Handy–Bessis bounds for the potential 5/r³ − 0.25r² + r⁴ (three dimensions, ℓ = 0)

A particle in three dimensions has H = p² + V(r), with V = 5/r³ − 0.25r² + r⁴ and ħ = 2m = 1. Its angular momentum is ℓ = 0. Bound the lowest level of this sector, E₀.

Bounds, including derived ones, are rounded outwards (lower ones down, upper ones up). Widths and widening factors come from the printed numbers, and keep two significant digits.

The reduced radial function u obeys −u″ + Uu = Eu, with U = V, and vanishes at the origin faster than any power. The lowest state has no node, so μₜ = ∫rᵗu dr are the moments of a positive measure. For a test function h, (H − E)h = R with
  R = −h″ + (r⁴ − 0.25r² + 5r⁻³ − E)h.
At E = E₀, ∫Ru dr = 0. Taking h = rᵗ for any integer t gives
  μₜ₊₄ − 0.25μₜ₊₂ − Eμₜ − t(t − 1)μₜ₋₂ + 5μₜ₋₃ = 0
With μ₀ = 1, in terms of E, μ₁, μ₋₁, μ₂, μ₋₂, μ₃ and μ₋₃,
  μ₄ = E + 0.25μ₂ − 5μ₋₃
  μ₋₄ = 0.05μ₁ + 0.2Eμ₋₁ − 0.2μ₃ + 0.4μ₋₃
  μ₅ = Eμ₁ − 5μ₋₂ + 0.25μ₃
  μ₋₅ = 0.05 + 0.06μ₁ + 0.24Eμ₋₁ − 0.2μ₂ + 0.2Eμ₋₂ − 0.24μ₃ + 0.48μ₋₃

Their Hankel matrix must be positive, also when weighted by r. Where that fails, some h has R > 0, which the integral above forbids at E₀. At E = 6.3,
  h = 20000r² − 130000r + 280000 − 230000r⁻¹ + 90000r⁻² − 15000r⁻³ + 1000r⁻⁴ + r⁻⁵
  h″ = 40000 − 460000r⁻³ + 540000r⁻⁴ − 180000r⁻⁵ + 20000r⁻⁶ + 30r⁻⁷
  R = 20000r⁶ − 130000r⁵ + 275000r⁴ − 197500r³ − 106000r² + 861500r − 1825500 + 1552751r⁻¹ − 1217250r⁻² + 1954499.75r⁻³ − 1696300r⁻⁴ + 629993.7r⁻⁵ − 95000r⁻⁶ + 4970r⁻⁷ + 5r⁻⁸
R is positive for r > 0, with minimum 1200 at r ≈ 1.32. As h > 0 too, the local energy E + R/h exceeds E, and E₀ > 6.3 (Barta).
The table has the best bounds found as more moments are used, each with an exactly checked h. Diagonalization guides the search for E. The interval's width is relative to the first excitation energy in this sector, E₁ − E₀ ≈ 10.5.

moments | matrix size | E₀ | width | seconds
r⁻⁵ to r³ | 5 | ≥ 3.1 | — | 0.02
r⁻⁶ to r⁴ | 6 | ≥ 5.2 | — | 0.02
r⁻⁷ to r⁵ | 7 | [5.3, 1095.0] | 100 | 0.07
r⁻⁸ to r⁶ | 8 | [6.5, 1095.0] | 100 | 0.08
r⁻⁹ to r⁷ | 9 | [8.4, 30.3] | 2.1 | 0.07
r⁻¹¹ to r⁹ | 11 | [8.6, 10.1] | 0.14 | 0.08
r⁻¹³ to r¹¹ | 13 | [9.45, 9.81] | 0.034 | 0.1
r⁻¹⁵ to r¹³ | 15 | [9.531, 9.596] | 0.0062 | 0.2
r⁻¹⁷ to r¹⁵ | 17 | [9.564, 9.576] | 0.0011 | 0.3
r⁻²¹ to r¹⁹ | 21 | [9.56952, 9.56991] | 3.7×10⁻⁵ | 0.7

With moments from r⁻¹³ to r¹¹: leaving out the matrix weighted by r widens the interval to [7.9, 11.3], by a factor of 9.4.

Let E* be the lowest level for ℓ = 1. With test functions h,
  R = −h″ + (r⁴ − 0.25r² + 2r⁻² + 5r⁻³ − E)h
  μₜ₊₄ − 0.25μₜ₊₂ − Eμₜ − (t + 1)(t − 2)μₜ₋₂ + 5μₜ₋₃ = 0
  μ₄ = E + 0.25μ₂ − 2μ₋₂ − 5μ₋₃
  μ₋₄ = 0.05μ₁ + 0.2Eμ₋₁ − 0.2μ₃
  μ₅ = Eμ₁ − 2μ₋₁ − 5μ₋₂ + 0.25μ₃
At E = 7.6,
  h = 15000r² − 103000r + 234500 − 200000r⁻¹ + 80000r⁻² − 14000r⁻³ + 1000r⁻⁴ + r⁻⁵
  h″ = 30000 − 400000r⁻³ + 480000r⁻⁴ − 168000r⁻⁵ + 20000r⁻⁶ + 30r⁻⁷
  R = 15000r⁶ − 103000r⁵ + 230750r⁴ − 174250r³ − 92625r² + 818800r − 1801200 + 1392501r⁻¹ − 654250r⁻² + 1278899.75r⁻³ − 1327600r⁻⁴ + 539992.4r⁻⁵ − 88000r⁻⁶ + 4972r⁻⁷ + 5r⁻⁸
R is positive for r > 0, with minimum 1100 at r ≈ 1.36. Also h > 0, so E* > 7.6.
Moments from r⁻²¹ to r¹⁹ put E* in [10.91247, 10.91295], and E* − E₀ in [1.34256, 1.34343].